Band bottom of a body-centred tetragonal array of antidots with space group I4/mmm

A particle in the infinite continuum has H = −∇²/(4π²) + V. The cell is spanned by perpendicular vectors of lengths 1, 1 and 1.25, with the extra translation (1/2, 1/2, 1/2). With centres in fractional coordinates, V = 0.6 in a ball of radius 0.35 centred at (0, 0, 1/2); and V = 0 elsewhere. Bound its least energy E₀.

Bounds are rounded outwards (lower ones down, upper ones up), and each term in a sum's upper bound is rounded up. Percentage widths come from the printed numbers.

The balls fill f = 2×(4π/3)×0.35³/1.25 ≈ 0.28735 of the cell. So ⟨V⟩ ≈ 0.17241, its variance is σ² ≈ 0.07372, and 0 ≤ E₀ ≤ 0.1725. Wave vectors are listed in the reciprocal basis, so exp(2πi G·r) is periodic for integers G = (h, j, l) with h + j + l even, and |G|² = h² + j² + 0.64l². The ground state is periodic, and every wave but the constant has kinetic energy t = |G|² ≥ 1.64. Temple's bound is ⟨V⟩ − σ²/(1.64 − ⟨V⟩) ≥ 0.1221. Capping all those t at 1.64 lowers H to 1.64 + V minus 1.64 times the projector on the constant. So E is a lower bound if 1.64 + V − E is positive, with harmonic mean at least 1.64. At E = 0.1342 that mean is 1/(0.28735/2.1058 + 0.71265/1.5058) ≈ 1.64008.

The Fourier coefficients are V(G) = V f F S, where F = 3(sin x − x cos x)/x³ at x = 2π|G| × radius, and S is the mean of exp(−2πi G·r) over the centres. Let w sum |V(G)|² over a set of equivalent G, so that by Parseval the w total σ². Off the constant, H ≥ t, so by the Schur complement any E below 1.64 with Σ w/(t − E) ≤ ⟨V⟩ − E is a lower bound. Try E = 0.1366, with F and w calculated from unrounded values:

G | count | t | x | F | S | w | w/(t − 0.1366) ≤
(1, 0, 1) | 8 | 1.64 | 2.82 | 0.401 | −1 | 0.03830 | 0.02548
(1, 1, 0) | 4 | 2 | 3.11 | 0.313 | 1 | 0.01166 | 0.00626
(0, 0, 2) | 2 | 2.56 | 3.52 | 0.200 | 1 | 0.00238 | 0.00099
(2, 0, 0) | 4 | 4 | 4.40 | 0.014 | 1 | 2.46×10⁻⁵ | 0.00001
(1, 1, 2) | 8 | 4.56 | 4.70 | −0.027 | 1 | 0.000170 | 0.00004
(2, 1, 1) | 16 | 5.64 | 5.22 | −0.072 | −1 | 0.00247 | 0.00045
(2, 0, 2) | 8 | 6.56 | 5.63 | −0.085 | 1 | 0.001735 | 0.00028
(1, 0, 3) | 8 | 6.76 | 5.72 | −0.086 | −1 | 0.00176 | 0.00027

The remaining 0.01522, or 21% of σ², has t ≥ 8 and adds at most 0.00194. The total, 0.03572, is under ⟨V⟩ − E ≥ 0.03581, so E₀ ≥ 0.1366, which beats 0.1342.

Now keep all waves below t = Λ, and write [g] for a function's matrix in them. Schur's bound subtracts ([V²] − [V]²)/(Λ − E) from [V]. Capping the kinetic energy at Λ replaces [V] by [1/(Λ + V − E)]⁻¹ − Λ + E, since a positive g is at least [1/g]⁻¹. Either way, E is a lower bound if t plus that matrix has no eigenvalue below E.

waves | Λ | Ritz (upper) | Schur | capped | width/(⟨V⟩ − E₀) | time
1 | 1.64 | 0.173 | 0.123 | 0.134 | 141% | 4 ms
15 | 4 | 0.1464 | 0.1408 | 0.1414 | 18% | 5 ms
59 | 8 | 0.1452 | 0.1434 | 0.1435 | 6.1% | 9 ms
161 | 16 | 0.14497 | 0.14427 | 0.14428 | 2.5% | 32 ms
395 | 29 | 0.14481 | 0.14453 | 0.14453 | 1.0% | 0.3 s
1001 | 52.8 | 0.14474 | 0.14463 | 0.14463 | 0.40% | 2.6 s

So 0.14463 ≤ E₀ ≤ 0.14474. The table's percentages take ⟨V⟩ − E₀ as 0.02767. From 161 waves on, the width falls about as Λ^−1.5. The Ritz state has kinetic energy 0.024, and 20% of its weight in the balls, which fill 29%.

Second-order perturbation theory has Σw/t ≈ 0.02335 + 0.00583 + 0.00093 + 0.00001 + 0.00004 + 0.00044 + 0.00026 + 0.00026, plus at most 0.00191. Its energy, in [0.1393, 0.1413], is provably too low.

At other strengths:

V scaled by | ⟨V⟩ | capped, one wave | E₀ from 395 waves
−1 | −0.1724 | −0.2238 | [−0.20844, −0.20810]
0.25 | 0.0431 | 0.0404 | [0.04117, 0.04120]
1 | 0.1724 | 0.1342 | [0.14453, 0.14481]
4 | 0.6896 | 0.3026 | [0.3819, 0.3851]